Building Bazley's bound for ¹A′, ³A′ and ³A″ in He₂H³⁺ (triangle with sides R and 3R/2 at 60°, R = 1.25 bohr)

Two electrons move in the continuum around fixed nuclei: He(1) is a distance R from He(2) and H is 3R/2 from it, at an angle of 60°, where R = 1.25. In atomic units Ĥ = h₁ + h₂ + 1/r₁₂, with h = −∇²/2 − 2/r_He(1) − 2/r_He(2) − 1/r_H. Energies omit the nuclear repulsion, 4/1.25 + 2/1.654 + 2/1.875 ≈ 5.476. The point group is Cs, with He(1) at (0.65, 0, 0), He(2) at (−0.43, −0.63, 0) and H at (−0.43, 1.25, 0). In each of the sectors ¹A′ (totally symmetric), ³A′ and ³A″ (transforming like z), the levels are E₀ ≤ E₁ ≤ …, with each multiplet counted once. Which configurations carry the lower bound on E₀?

Bounds are rounded outwards (lower ones down, upper ones up). Gaps and percentages come from the printed numbers.

The states of h below −0.9 are counted by the eigenvalues above 1 of its Birman–Schwinger kernel. Expanding that in 1518 Sturmians, with a bound on the rest, shows that eigenvalue number 15 is at most 0.964, so there are only 14: 10×a′ + 4×a″. Gaussian orbitals |i⟩ approximate those, and 5×a′ + 3×a″ more, marked °, allow for correlation. Bounds on their residuals prove h ≥ Σ eᵢ|i⟩⟨i| − 0.9(1 − P), where P projects on all 22. These are the main ones used below, with their radius about the centre of charge, their mean inverse distance from each kind of centre (which shows where they sit) and their e:

orbital | √⟨r²⟩ | ⟨1/r_He(1)⟩ | ⟨1/r_He(2)⟩ | ⟨1/r_H⟩ | e
1a′ | 0.910 | 1.55 | 1.46 | 0.62 | −4.575
2a′ | 1.14 | 1.42 | 1.53 | 0.56 | −3.323
3a′ | 1.51 | 0.75 | 0.66 | 1.21 | −2.540
1a″ | 1.61 | 0.74 | 0.72 | 0.54 | −2.140
4a′ | 2.2 | 0.66 | 0.61 | 0.46 | −1.796
5a′ | 2.2 | 0.54 | 0.64 | 0.61 | −1.505
6a′ | 2.3 | 0.60 | 0.57 | 0.56 | −1.481
7a′ | 2.6 | 0.53 | 0.53 | 0.40 | −1.316
2a″ | 2.4 | 0.49 | 0.52 | 0.45 | −1.313
4a″ | 3.4 | 0.39 | 0.39 | 0.32 | −1.082
10a′ | 4.2 | 0.35 | 0.34 | 0.28 | −0.946
12a′° | 2.0 | 0.96 | 1.08 | 0.62 | −0.694
14a′° | 2.2 | 1.12 | 1.22 | 0.46 | −0.481
7a″° | 2.5 | 0.82 | 0.76 | 0.48 | −0.363
15a′° | 2.6 | 1.16 | 0.87 | 0.50 | −0.176

Without repulsion a configuration has its bare energy, the sum of its e. A state with an electron outside P is only known to lie above −4.575 − 0.9 = −5.475, a ceiling on every bound from these orbitals. Bazley's projection restores part of the repulsion: by Cauchy–Schwarz, 1/r₁₂ is at least the operator that is (Q r₁₂ Q)⁻¹ on a set Q of configurations and 0 elsewhere, so that replacement lowers every level. A bound is set either by an eigenvalue of the matrix inside Q or by something left outside. Q starts from the lowest configuration. Each later step adds the lowest one outside if that holds the bound down, and otherwise the one that gains most at that step. The first few give a certificate: with their bare energies D on a diagonal and a rounded matrix M ≥ Q r₁₂ Q, completing squares in D + M⁻¹ − x leaves as many negative ones as there are eigenvalues below x. That is done with the exact M⁻¹ and shown rounded, without terms under 0.0005, and rounding M and x can leave it a little below the table's row for the same configurations. The conclusions use each table's last row, and not these short certificates.

¹A′ has 15·16/2 (a′⊗a′) + 7·8/2 (a″⊗a″) = 148 configurations. From above, 256 correlated Gaussians give −8.0764, which leaves 1.0736 to recover from bare (1a′)².

added to Q | its bare energy | bound set by | E₀ ≥ | recovered
(1a′)² | −4.575 − 4.575 = −9.150 | Q's matrix | −8.258 | 83.1%
(2a′)² | −3.323 − 3.323 = −6.646 | Q's matrix | −8.225 | 86.2%
1a′ 4a′ | −4.575 − 1.796 = −6.371 | Q's matrix | −8.206 | 87.9%
1a′ 15a′° | −4.575 − 0.176 = −4.751 | Q's matrix | −8.196 | 88.9%
1a′ 10a′ | −4.575 − 0.946 = −5.521 | Q's matrix | −8.184 | 90.0%
1a′ 3a′ | −4.575 − 2.540 = −7.115 | Q's matrix | −8.180 | 90.4%
2a′ 14a′° | −3.323 − 0.481 = −3.804 | Q's matrix | −8.177 | 90.6%
all 148 |  | Q's matrix | −8.131 | 94.9%

For the first three, with x = −8.208:

rows of M | rows of M⁻¹, to four decimals | diagonal of D + M⁻¹ − x
1.121  −0.282  −0.254 | 0.9635  0.1864  0.1081 | 0.0215
−0.282  1.400  0.099 | 0.1864  0.7528  −0.0130 | 2.3148
−0.254  0.099  2.093 | 0.1081  −0.0130  0.4915 | 2.3285

The quadratic form is about 2.329(v₃ + 0.046v₁ − 0.006v₂)² + 2.315(v₂ + 0.081v₁)² + 0.0013v₁². Outside Q nothing is below 1a′ 2a′ at −7.898, so E₀ ≥ −8.208, against the table's −8.206.

³A′ has 15·14/2 (a′⊗a′) + 7·6/2 (a″⊗a″) = 126 configurations. From above, 256 correlated Gaussians give −7.1865, which leaves 0.7115 to recover from bare 1a′ 2a′.

added to Q | its bare energy | bound set by | E₀ ≥ | recovered
1a′ 2a′ | −4.575 − 3.323 = −7.898 | Q's matrix | −7.258 | 90.0%
2a′ 4a′ | −3.323 − 1.796 = −5.119 | Q's matrix | −7.250 | 91.1%
1a′ 14a′° | −4.575 − 0.481 = −5.056 | Q's matrix | −7.246 | 91.6%
1a′ 7a′ | −4.575 − 1.316 = −5.891 | Q's matrix | −7.243 | 92.1%
2a′ 12a′° | −3.323 − 0.694 = −4.017 | Q's matrix | −7.239 | 92.6%
2a′ 5a′ | −3.323 − 1.505 = −4.828 | Q's matrix | −7.236 | 93.0%
2a′ 6a′ | −3.323 − 1.481 = −4.804 | Q's matrix | −7.232 | 93.6%
all 126 |  | Q's matrix | −7.202 | 97.8%

For the first three, with x = −7.247:

rows of M | rows of M⁻¹, to four decimals | diagonal of D + M⁻¹ − x
1.563  −0.229  −0.152 | 0.6542  0.0652  0.0497 | 0.0032
−0.229  2.256  0.053 | 0.0652  0.4501  −0.0072 | 2.5781
−0.152  0.053  1.930 | 0.0497  −0.0072  0.5222 | 2.7132

The quadratic form is about 2.713(v₃ + 0.018v₁ − 0.003v₂)² + 2.578(v₂ + 0.025v₁)² + 0.0006v₁². Outside Q nothing is below 1a′ 3a′ at −7.115, so E₀ ≥ −7.247, against the table's −7.246.

³A″ has 15·7 (a′⊗a″) = 105 configurations. From above, 256 correlated Gaussians give −6.0964, which leaves 0.6186 to recover from bare 1a′ 1a″.

added to Q | its bare energy | bound set by | E₀ ≥ | recovered
1a′ 1a″ | −4.575 − 2.140 = −6.715 | Q's matrix | −6.158 | 90.0%
1a′ 4a″ | −4.575 − 1.082 = −5.657 | Q's matrix | −6.149 | 91.5%
1a′ 7a″° | −4.575 − 0.363 = −4.938 | Q's matrix | −6.140 | 93.0%
1a″ 4a′ | −2.140 − 1.796 = −3.936 | Q's matrix | −6.134 | 93.9%
2a′ 2a″ | −3.323 − 1.313 = −4.636 | Q's matrix | −6.131 | 94.4%
1a″ 15a′° | −2.140 − 0.176 = −2.316 | Q's matrix | −6.129 | 94.7%
1a″ 10a′ | −2.140 − 0.946 = −3.086 | Q's matrix | −6.128 | 94.9%
all 105 |  | Q's matrix | −6.109 | 98.0%

For the first three, with x = −6.141:

rows of M | rows of M⁻¹, to four decimals | diagonal of D + M⁻¹ − x
1.795  −0.398  −0.213 | 0.5894  0.0955  0.0940 | 0.0154
−0.398  3.313  −0.872 | 0.0955  0.3521  0.1473 | 0.8361
−0.213  −0.872  2.223 | 0.0940  0.1473  0.5166 | 1.7196

The quadratic form is about 1.720(v₃ + 0.055v₁ + 0.086v₂)² + 0.823(v₂ + 0.106v₁)² + 0.0010v₁². Outside Q nothing is below 1a′ 2a″ at −5.888, so E₀ ≥ −6.141, against the table's −6.140.

Taking out of the full Q every configuration with an orbital of one symmetry lowers the bounds by:

orbitals | ¹A′ | ³A′ | ³A″
a′ | 1.019 (to bare (1a′)²) | 0.696 (to bare 1a′ 2a′) | 0.606 (to bare 1a′ 1a″)
a″ | 0.012 | 0.002 | 0.606 (to bare 1a′ 1a″)

The full bounds took 13 s. In the vector that attains each (uncertified), the slack comes from the projected repulsion and from replacing h by e. Those two parts reach from the unrounded bound up to that vector's own true energy, and so need not add up to the gap to the Gaussians' upper bound. That gap is also given relative to the ionization energy (the ion's ground energy, from a separate trial function, less this level's upper bound: −4.574 + 8.076 = 3.502 for ¹A′, −4.574 + 7.186 = 2.612 for ³A′, −4.574 + 6.096 = 1.522 for ³A″).

sector | leading weights | true − projected repulsion | ⟨h₁ + h₂⟩ − bare | gap
¹A′ | (1a′)² 0.979, (2a′)² 0.010, 1a′ 4a′ 0.0047 | 1.0200 − 0.9609 = 0.0591 | 0.0042 | 0.0546 (1.6%)
³A′ | 1a′ 2a′ 0.993, 2a′ 4a′ 0.0010 | 0.6912 − 0.6800 = 0.0112 | 0.0051 | 0.0155 (0.59%)
³A″ | 1a′ 1a″ 0.978, 1a′ 4a″ 0.013, 1a′ 7a″° 0.0024 | 0.5882 − 0.5781 = 0.0101 | 0.0044 | 0.0126 (0.83%)